Effective mass along ∇z from the ground state's density, in a body-centred tetragonal lattice with space group I4₁md

In the infinite continuum, H = −∇² + (∇²√ρ)/√ρ has ground state √ρ, where

ρ = 1 + 0.4 C₁ − 0.5 C₂
C₁ = cos x cos z − cos y sin z
C₂ = cos x cos y cos 2z

The coordinates are the phases of the reciprocal basis vectors, in which ∇² = ∂x² + ∂y² + 0.75∂z². For small k along ∇z the lowest band is φ|k|². Bound φ = m/m*, which is also a mean-field condensate's superfluid fraction at this density.

Bounds are rounded outwards (lower ones down, upper ones up). Percentages come from the printed numbers.

For periodic u, the state √ρ exp(iκ(z + u)) has energy κ²J, where J = ⟨ρ|∇(z + u)|²⟩ is a mean over the cell. The best u is exact to order κ², so φ = min J/0.75. Subdividing the cell proves 0.06 ≤ ρ ≤ 1.94, so φ ≥ 0.06. By Cauchy–Schwarz, any conserved current also gives a lower bound. A uniform one gives φ ≥ 1/⟨1/ρ⟩ ≥ 0.83, and straight streamlines (Leggett) the mean of each line's harmonic mean, φ ≥ 0.85. At fixed z, ρ averages to 1, so no u(z) improves on φ ≤ 1.

Any u has a residual r = ∇·ρ∇(z + u), and correcting it would lower J by exactly ⟨r (−∇·ρ∇)⁻¹ r⟩. Replacing ρ there by its extremes puts the minimum between J − R/0.06 and J − R/1.94, where R = ⟨r (−∇²)⁻¹ r⟩. These eleven waves are needed, with −∇²f = tf:

wave | t | mean square
f₁ = cos x sin z + cos y cos z | 1.75 | 1/2
f₂ = cos x cos y sin 2z | 5 | 1/8
f₃ = cos x cos z − cos y sin z | 1.75 | 1/2
f₄ = cos x cos y cos 2z | 5 | 1/8
f₅ = cos 2x cos y sin z − cos x cos 2y cos z | 5.75 | 1/4
f₆ = cos 2x sin 2z − cos 2y sin 2z | 7 | 1/2
f₇ = cos x cos 3z + cos y sin 3z | 7.75 | 1/2
f₈ = cos 2x cos y sin 3z + cos x cos 2y cos 3z | 11.75 | 1/4
f₉ = sin 4z | 12 | 1/2
f₁₀ = cos 2x sin 4z + cos 2y sin 4z | 16 | 1/2
f₁₁ = cos 2x cos 2y sin 4z | 20 | 1/8

∇z·∇C₁ = −0.75 f₁ and ∇z·∇C₂ = −1.5 f₂. So u = 0 has r = −0.3 f₁ + 0.75 f₂ and R = 0.3²×(1/2)/1.75 + 0.75²×(1/8)/5 ≈ 0.03978, giving 0.116 ≤ φ ≤ 0.973, which gains nothing from below. Next vary u in f₁ and f₂.

−∇·(C₁∇f₁) = (5/2) f₄ + (7/8) f₆
−∇·(C₂∇f₁) = −(3/16) f₃ − (5/16) f₅ + (9/16) f₇ + (17/16) f₈
−∇·(C₁∇f₂) = −(5/8) f₃ + (9/8) f₅ + (11/8) f₇ + (15/8) f₈
−∇·(C₂∇f₂) = (3/4) f₉ + f₁₀ + (5/4) f₁₁

With coefficients c₁ and c₂, J = 0.75 + 0.3 c₁ − 0.1875 c₂ + 0.875 c₁² + 0.625 c₂². Near its minimum, u = −0.17 f₁ + 0.15 f₂ has J ≈ 0.7102 and
r = −0.0025 f₁ + 0.0534375 f₃ + 0.17 f₄ − 0.0409375 f₅ + 0.0595 f₆ − 0.1303125 f₇ − 0.2028125 f₈ + 0.05625 f₉ + 0.075 f₁₀ + 0.09375 f₁₁.
Then R ≈ 0.00420 (its largest parts being 26% from f₇, 21% from f₈ and 19% from f₃), so 0.853 ≤ φ ≤ 0.945. The best u has the symmetry of ∇z·∇ρ, and all such waves up to a cutoff give:

symmetrized waves in u | J/0.75 ≤ | φ ≥ | φ ≤ | width/(1 − φ) | time
5 with t ≤ 5 | 0.945 | 0.879 | 0.943 | 105% | 0.9 ms
14 with t ≤ 9.75 | 0.943 | 0.905 | 0.942 | 61% | 0.8 ms
32 with t ≤ 19 | 0.9402 | 0.9302 | 0.9399 | 16% | 1 ms
72 with t ≤ 31.75 | 0.9394 | 0.9373 | 0.9393 | 3.3% | 2 ms
161 with t ≤ 58 | 0.93911 | 0.93870 | 0.93910 | 0.66% | 5 ms
360 with t ≤ 101.75 | 0.939061 | 0.938992 | 0.939059 | 0.11% | 10 ms
606 with t ≤ 147 | 0.939053 | 0.939034 | 0.939053 | 0.031% | 24 ms

So 1.064902 ≤ m*/m ≤ 1.064925. Second order in ρ − 1 gives 1 − 0.03978/0.75, which is provably too high, by about 13% of 1 − φ. Along ∇x, φ lies in [0.9683, 0.9685], so that direction is lighter.

Changing the modulation gives:

ρ | second order | certified φ
1 + 0.2 C₁ − 0.25 C₂ | 0.9867 | [0.9863, 0.9864]
1 − 0.5 C₂ | 0.9813 | [0.9807, 0.9808]
1 + 0.4 C₁ | 0.9657 | [0.9642, 0.9643]